The monomer–dimer gas on a three-dimensional net with coordination 4

The infinite net has sites A, B, C and D in each cell (r₁,r₂,r₃). The bonds are A–C, A–C(0,0,−1), A–D, A–D(0,0,−1), B–C, B–C(0,1,0), B–D(−1,0,0), B–D(−1,0,−1) and their translates, where a bare letter means cell 0. Dimers cover bonds, no two sharing a site, with activity z = 1. Bound the pressure p = lim (ln Z)/N per site.

Bounds are rounded outwards (lower ones down, upper ones up). Gaps and percentages come from the printed numbers.

By Heilmann–Lieb the matching polynomial's roots are real, with squares x ≤ 4(4 − 1) = 12. So p is the mean of g(x) = ½ ln(1 + x), whose derivatives alternate in sign. By Godsil, ⟨xᵏ⟩ counts closed walks of length 2k on the tree of self-avoiding paths.

From A or D, the paths of 1, 2, … steps number 4, 12, 36, 102, 302, and the closed walks of 2, 4, … steps 4, 4² + 4×3 = 28, 4³ + 2×4×12 + 4×3² + 36 = 232, then 2086 and 19692.
From B or C, the paths of 1, 2, … steps number 4, 12, 36, 106, 306, and the closed walks of 2, 4, … steps 4, 4² + 4×3 = 28, 4³ + 2×4×12 + 4×3² + 36 = 232, then 2090 and 19796.
With two rings of 4 bonds per cell, the mean first departs from that on the tree of all non-reversing paths at k = 4: 2092 − 8×2/4 = 2088.

For k = 0, 1, …, the moments mₖ = ⟨xᵏ⟩ begin 1, 4, 28, 232, 2088, 19744, 192964, 1931108. The means of (12 − x)xᵏ begin 8, 20, 104, 696, 5312, 43964.

A Gauss, Radau or Lobatto rule replaces the spectrum by a few weighted nodes with the same moments up to order K, fixing none, one or both ends of x's range as nodes. The others are the roots of a polynomial that is orthogonal under the weight which vanishes at those ends. The rule integrates a Hermite interpolant of g, whose remainder has one sign, so rules with a node at 0 give lower bounds and the others upper bounds.
K = 1: Lobatto gives (2/3) g(0) + (1/3) g(12), so p ≥ 0.427.
   Gauss gives g(4), so p ≤ 0.805.
K = 2: Radau gives (3/7) g(0) + (4/7) g(7), so p ≥ 0.594.
   Radau gives (16/19) g(5/2) + (3/19) g(12) ≈ 0.5275 + 0.2025, so p ≤ 0.730.
K = 3: Lobatto gives (9/26) g(0) + (125/221) g(26/5) + (3/34) g(12) ≈ 0 + 0.516 + 0.113, so p ≥ 0.629.
   Gauss, from the roots of x² − 10x + 12, gives 0.6387 g(5 − √13) + 0.3613 g(5 + √13) ≈ 0.279 + 0.409, so p ≤ 0.688.
K = 4: Radau, from the roots of 9x² − 116x + 290, gives (39/145) g(0) + 0.48205 g((58 − √754)/9) + 0.2490 g((58 + √754)/9) ≈ 0 + 0.3567 + 0.2927, so p ≥ 0.649.
   Radau, from the roots of 27x² − 218x + 194, gives 0.5497 g(1.018) + 0.39709 g(7.0557) + (39/733) g(12) ≈ 0.1930 + 0.4142 + 0.0682, so p ≤ 0.676.
K = 5: Lobatto, from the roots of 97x² − 1058x + 2126, gives (742/3189) g(0) + 0.439423 g(2.65641) + 0.2940 g(8.251) + (173/5097) g(12) ≈ 0 + 0.2849 + 0.3270 + 0.0435, so p ≥ 0.655.
   Gauss, from the roots of 39x³ − 618x² + 2410x − 1384, gives 0.45256 g(0.6916) + 0.3671 g(5.107) + 0.18038 g(10.05) ≈ 0.119 + 0.332 + 0.217, so p ≤ 0.668.
K = 6: Radau, from the roots of 692x³ − 12973x² + 68636x − 89242, gives 0.19495 g(0) + 0.38055 g(1.9347) + 0.288345 g(6.40468) + 0.13615 g(10.408) ≈ 0 + 0.2049 + 0.2886 + 0.1657, so p ≥ 0.6592.
   Radau, from the roots of 2968x³ − 41009x² + 134782x − 62054, gives 0.40272 g(0.5482) + 0.35001 g(4.210) + 0.22493 g(9.059) + 0.022341 g(12) ≈ 0.0880 + 0.2889 + 0.2596 + 0.0287, so p ≤ 0.6652.

Gaps are relative to the last row's midpoint, p ≈ 0.662, and some odd K are skipped.
K | p ≥ | p ≤ | gap/p
6 | 0.6592 | 0.6652 | 0.91%
7 | 0.6604 | 0.6635 | 0.47%
8 | 0.6613 | 0.6629 | 0.24%
10 | 0.66187 | 0.66226 | 0.059%
12 | 0.66200 | 0.66211 | 0.017%
14 | 0.662042 | 0.662071 | 0.0044%
16 | 0.6620522 | 0.6620600 | 0.0012%
These rules and 16 exact moments took 4 s. The Mayer series begins 2 − 7 + 116/3 − 261 ≈ −227.3, with growing terms. Over a range of z, K = 8 gives:
z | p ≥ | p ≤
1/4 | 0.300178 | 0.300189
1/2 | 0.46043 | 0.46061
1 | 0.6613 | 0.6629
2 | 0.8960 | 0.9029
4 | 1.155 | 1.176
10 | 1.520 | 1.577

The covered share of the sites is ρ = ⟨zx/(1 + zx)⟩. Its derivatives in x alternate too, and the rules without the top node are Padé approximants. These are the first few.
ρ ≤ 4z/(1 + 4z) = 0.8000
ρ ≥ 4z/(1 + 7z) = 0.5000
ρ ≤ (4z + 12z²)/(1 + 10z + 12z²) ≤ 0.6957
ρ ≥ (36z + 212z²)/(9 + 116z + 290z²) ≥ 0.5975
ρ ≤ (156z + 1380z² + 1384z³)/(39 + 618z + 2410z² + 1384z³) ≤ 0.6561
K = 16 gives 0.636256 ≤ ρ ≤ 0.636331. The Bethe approximation, which ignores rings, gives p ≈ 0.66136, and that lies 0.10% of p below the lower bound. As z → ∞, the upper rule for ½⟨ln x⟩ puts the entropy of close-packed dimers at most 0.3277 per site, where the Brègman–Kahn–Lovász bound ln(4!)/8 is 0.3973.